Ternary alloy on the fcc lattice: how to share the energy among clusters

The infinite fcc lattice consists of the integer points (x, y, z) with x + y + z even, with metric R² = x² + y² + z². Each site holds an atom X, Y or Z. An X or Y has the energy −μ, and a pair of them has V, labelled by its symmetry class and species. Z has no energy.

class | R² | example | pairs per site
1 | 2 | (0,0,0) to (1,1,0) | 6
2 | 4 | (0,0,0) to (2,0,0) | 3

Bound the ground-state energy per site, E₀, for (V₁_XX, V₁_YY, V₁_XY, V₂_XX, V₂_YY, V₂_XY, μ_X, μ_Y) = (6, 1, −2, 2, 1, −2, 2, 3), (3, 2, 2, 2, 1, 1, 11, 8) and (4, 4, 1, 1, 1, −2, 11, 7).

With θ and P the fractions of sites and of ordered pairs that hold those species, the energy per site is E = 6V₁_XX P₁_XX + 6V₁_YY P₁_YY + 12V₁_XY P₁_XY + 3V₂_XX P₂_XX + 3V₂_YY P₂_YY + 6V₂_XY P₂_XY − μ_X θ_X − μ_Y θ_Y. If a cluster's energy ε averages to E over its symmetry images, then E₀ ≥ min ε. Equal shares divide each coefficient by the number of such terms in the cluster. Optimized shares, from a linear program, move weight between terms that are congruent under the lattice's symmetries. Consistent marginals also allow differences of congruent products that are not in H, which average to zero too. Every bound is checked exactly on all states. The clusters need not be nested, and a site's letter also stands for its value.

sites | cluster | terms in θ_X, θ_Y, P₁_XX, P₁_YY, P₁_XY, P₂_XX, P₂_YY, P₂_XY | states up to symmetry
4 | a (1,−1,0), b (0,0,0), c (2,0,0), d (1,1,0) | 4, 4, 4, 4, 8, 2, 2, 4 | 21
6 | a (1,0,−1), b (1,−1,0), c (0,0,0), d (2,0,0), e (1,1,0), f (1,0,1) | 6, 6, 12, 12, 24, 3, 3, 6 | 56
7 | a (1,0,−1), b (1,−1,0), c (0,0,0), d (2,0,0), e (1,1,0), f (1,0,1), g (0,1,1) | 7, 7, 15, 15, 30, 3, 3, 6 | 495

The 4-site cluster can be checked by hand. The table below lists its states up to symmetry, with their sums of the terms in θ_X, θ_Y, P₁_XX, P₁_YY, P₁_XY, P₂_XX, P₂_YY, P₂_XY, and their energies.
For (6, 1, −2, 2, 1, −2, 2, 3), equal shares for (θ_X, θ_Y, P₁_XX, P₁_YY, P₁_XY, P₂_XX, P₂_YY, P₂_XY) are (−1/2, −3/4, 9, 3/2, −3, 3, 3/2, −3), which gives ε₁ ≥ −10.
For (3, 2, 2, 2, 1, 1, 11, 8), equal shares are (−11/4, −2, 9/2, 3, 3, 3, 3/2, 3/2), which gives ε₂ ≥ −13/4.
For (4, 4, 1, 1, 1, −2, 11, 7), equal shares are (−11/4, −7/4, 6, 6, 3/2, 3/2, 3/2, −3), which gives ε₃ ≥ −15/2.

abcd | sums of its terms | 4ε₁ | 4ε₂ | 4ε₃
ZZZZ | 0, 0, 0, 0, 0, 0, 0, 0 | 0 | 0 | 0
ZZZX | 1, 0, 0, 0, 0, 0, 0, 0 | −2 | −11 | −11
ZZZY | 0, 1, 0, 0, 0, 0, 0, 0 | −3 | −8 | −7
ZZXX | 2, 0, 1, 0, 0, 0, 0, 0 | 32 | −4 | 2
ZZXY | 1, 1, 0, 0, 1, 0, 0, 0 | −17 | −7 | −12
ZZYY | 0, 2, 0, 1, 0, 0, 0, 0 | 0 | −4 | 10
ZXXZ | 2, 0, 0, 0, 0, 1, 0, 0 | 8 | −10 | −16
ZXXX | 3, 0, 2, 0, 0, 1, 0, 0 | 78 | 15 | 21
ZXXY | 2, 1, 0, 0, 2, 1, 0, 0 | −19 | 6 | −11
ZXYZ | 1, 1, 0, 0, 0, 0, 0, 1 | −17 | −13 | −30
ZXYX | 2, 1, 1, 0, 1, 0, 0, 1 | 5 | 6 | −11
ZXYY | 1, 2, 0, 1, 1, 0, 0, 1 | −26 | 3 | −7
ZYYZ | 0, 2, 0, 0, 0, 0, 1, 0 | 0 | −10 | −8
ZYYX | 1, 2, 0, 0, 2, 0, 1, 0 | −26 | 3 | −7
ZYYY | 0, 3, 0, 2, 0, 0, 1, 0 | 9 | 6 | 33
XXXX | 4, 0, 4, 0, 0, 2, 0, 0 | 160 | 52 | 64
XXXY | 3, 1, 2, 0, 2, 1, 0, 1 | 39 | 37 | 14
XXYY | 2, 2, 1, 1, 2, 0, 0, 2 | −16 | 28 | 0
XYYX | 2, 2, 0, 0, 4, 1, 1, 0 | −40 | 28 | 0
XYYY | 1, 3, 0, 2, 2, 0, 1, 1 | −29 | 25 | 22
YYYY | 0, 4, 0, 4, 0, 0, 2, 0 | 24 | 28 | 80

For (6, 1, −2, 2, 1, −2, 2, 3), take species X where 3x + 5y − z ≡ 0, 4 mod 12; otherwise species Y (6-site cell). Its moments (θ_X, θ_Y, P₁_XX, P₁_YY, P₁_XY, P₂_XX, P₂_YY, P₂_XY) are (1/3, 2/3, 1/12, 5/12, 1/4, 0, 1/3, 1/3), so E₀ ≤ −37/6. The table gives a lowest state of each cluster under equal shares, and its lower bounds. Gaps, in brackets, are relative to the ordering energy (a uniformly random configuration’s energy minus this one’s), 37/6. Consistent marginals gain nothing over optimized shares on these clusters. An entry “same” repeats the bound to its left.

sites | lowest state | equal | optimized
4 | XYYX | −10 (62%) | same
6 | XXYYYY | −37/6 | same
7 | XXYYYYX | −293/35 (36%) | −37/6

So E₀ = −37/6. On 7 sites equal shares pick XXYYYYX, which, averaged over the cluster's symmetries, gives ⟨aˣbˣ⟩ = 1/3 but ⟨cˣgˣ⟩ = 0 (aˣ is 1 if a holds X, and otherwise 0), although these are congruent.

For (3, 2, 2, 2, 1, 1, 11, 8), take species Y where 3x + 5y − z ≡ 0 mod 12; species X for 2; otherwise species Z (6-site cell). Its moments are (1/6, 1/6, 0, 0, 1/36, 0, 0, 1/18), so E₀ ≤ −13/6. Gaps, in brackets, are relative to the ordering energy, 4/3 + 13/6 = 7/2. Consistent marginals gain nothing over optimized shares on these clusters.

sites | lowest state | equal | optimized
4 | ZXYZ | −13/4 (31%) | same
6 | ZZZZXX | −13/6 | same
7 | ZXZXZZX | −123/35 (39%) | −13/6

So E₀ = −13/6. On 7 sites equal shares pick ZXZXZZX, which gives ⟨cˣ⟩ = 0 but ⟨gˣ⟩ = 1.

For (4, 4, 1, 1, 1, −2, 11, 7), take species Y at (0,0,0); species X at (0,2,0); otherwise species Z, with periods (1,0,1), (1,2,−1), (−1,2,1) (4-site cell). Its moments are (1/4, 1/4, 1/24, 1/24, 1/24, 0, 0, 1/4), so E₀ ≤ −5. Gaps, in brackets, are relative to the ordering energy, 5. Consistent marginals gain nothing over optimized shares on these clusters.

sites | lowest state | equal | optimized
4 | ZXYZ | −15/2 (50%) | same
6 | ZZXYZZ | −5 | same
7 | ZXYXYZX | −207/35 (18%) | −5

So E₀ = −5.

The linear programs for the two largest clusters took 0.04 s on 6 sites and 0.2 s on 7 sites.